Two unequal rooms joined by two doors

The hard box 0 < x < 9, 0 < y < 11 has a thin hard wall at x = 6, open for 0 < y < 8 and 9 < y < 10. Bound the lowest levels of the continuum −∇².

Bounds, including those on the lowest level's shift, are rounded outwards (lower ones down, upper ones up). Gaps, percentages and the shift come from the printed numbers.

Without the wall, the first levels are 202π²/9801 = 0.2034 and 445π²/9801 = 0.4481. With the doors shut, the first is 157π²/4356 = 0.35572. At energy E, the mode sin qy with q = mπ/11 has κ = √(q² − E), and with unit value at the wall and zero at both ends, its slope drops there by D = κ(coth 6κ + coth 3κ).

Weinstein's method lowers the levels by relaxing ψ = 0 on the wall to the single condition ∫gψ dy = 0. Take g = 6 on (8, 8.25), 2 on (8.25, 8.75), 2 on (8.75, 9) and 1 on (10, 10.25), so that G = ∫g sin qy dy = [6 cos(8q) − 4 cos(33q/4) − 2 cos(9q) + cos(10q) − cos(41q/4)]/q. At E = 0.23:

m | κ | D | G | G²/D ≤
1 | 0.38527i | −0.1826 | 2.099 | −24.12
2 | 0.3103 | 0.7501 | −3.069 | 12.56
3 | 0.7100 | 1.441 | 2.428 | 4.10
4 | 1.037 | 2.078 | −0.601 | 0.18
5 | 1.345 | 2.691 | −1.343 | 0.68
6 | 1.645 | 3.290 | 2.327 | 1.65
7 | 1.941 | 3.882 | −1.877 | 0.91
8 | 2.234 | 4.468 | 0.359 | 0.03
9 | 2.5253 | 5.051 | 1.283 | 0.33
10 | 2.8154 | 5.631 | −2.112 | 0.80

The later terms add at most 2.10, for a total of at most −0.78. A negative total means that the constraint removes the one level below E, so λ₁ ≥ 0.23. From above, let ψ solve −∇²ψ = Eψ in each room. Across the doors it is piecewise linear, with 0 at the ends and 2 at 4, 1 at 7.5 and 0 at 9.5. Its transform is F = [11/14 sin(4q) + 12/7 sin(15q/2) − 2 sin(8q)]/q². At E = 0.237:

m | κ | D | F | F²D ≤
1 | 0.39425i | −0.2405 | 7.912 | −15.05
2 | 0.2988 | 0.7340 | 3.108 | 7.10
3 | 0.7051 | 1.431 | −1.442 | 2.98
4 | 1.0335 | 2.071 | −0.035 | 0.01
5 | 1.3425 | 2.686 | −0.123 | 0.05
6 | 1.643 | 3.286 | −0.310 | 0.32
7 | 1.939 | 3.878 | 0.616 | 1.48
8 | 2.2323 | 4.465 | −0.076 | 0.03
9 | 2.524 | 5.048 | −0.282 | 0.41
10 | 2.814 | 5.628 | 0.211 | 0.26

The later terms add at most 1.90, for a total of at most −0.51. This has the sign of ∫|∇ψ|² − Eψ², so λ₁ ≤ 0.237. With several functions of each kind the sums become matrices, whose negative eigenvalues count the levels. The first row below starts afresh, with a constant g on each piece of wall and a single hat function in each door, and later rows subdivide these, most finely near the wall's tips.

functions g, ψ | λ₁ | λ₂ | λ₃ | λ₄ | λ₁'s gap/shift | time
2, 2 | 0.229 to 0.246 | 0.501 to 0.530 | 0.612 to 0.664 | 0.83 to 1.01 | 14% | 90 ms
7, 6 | 0.2308 to 0.2352 | 0.501 to 0.522 | 0.616 to 0.633 | 0.841 to 0.987 | 3.5% | 0.1 s
14, 14 | 0.23130 to 0.23199 | 0.5022 to 0.5045 | 0.6171 to 0.6192 | 0.841 to 0.852 | 0.56% | 0.2 s
31, 32 | 0.231440 to 0.231516 | 0.5023 to 0.5027 | 0.6174 to 0.6177 | 0.8417 to 0.8430 | 0.061% | 0.4 s

The shift of λ₁ from the shut room is 0.1242 to 0.1243, and the table divides by the first. That is 82% of what removing the wall would give, with 82% of it open.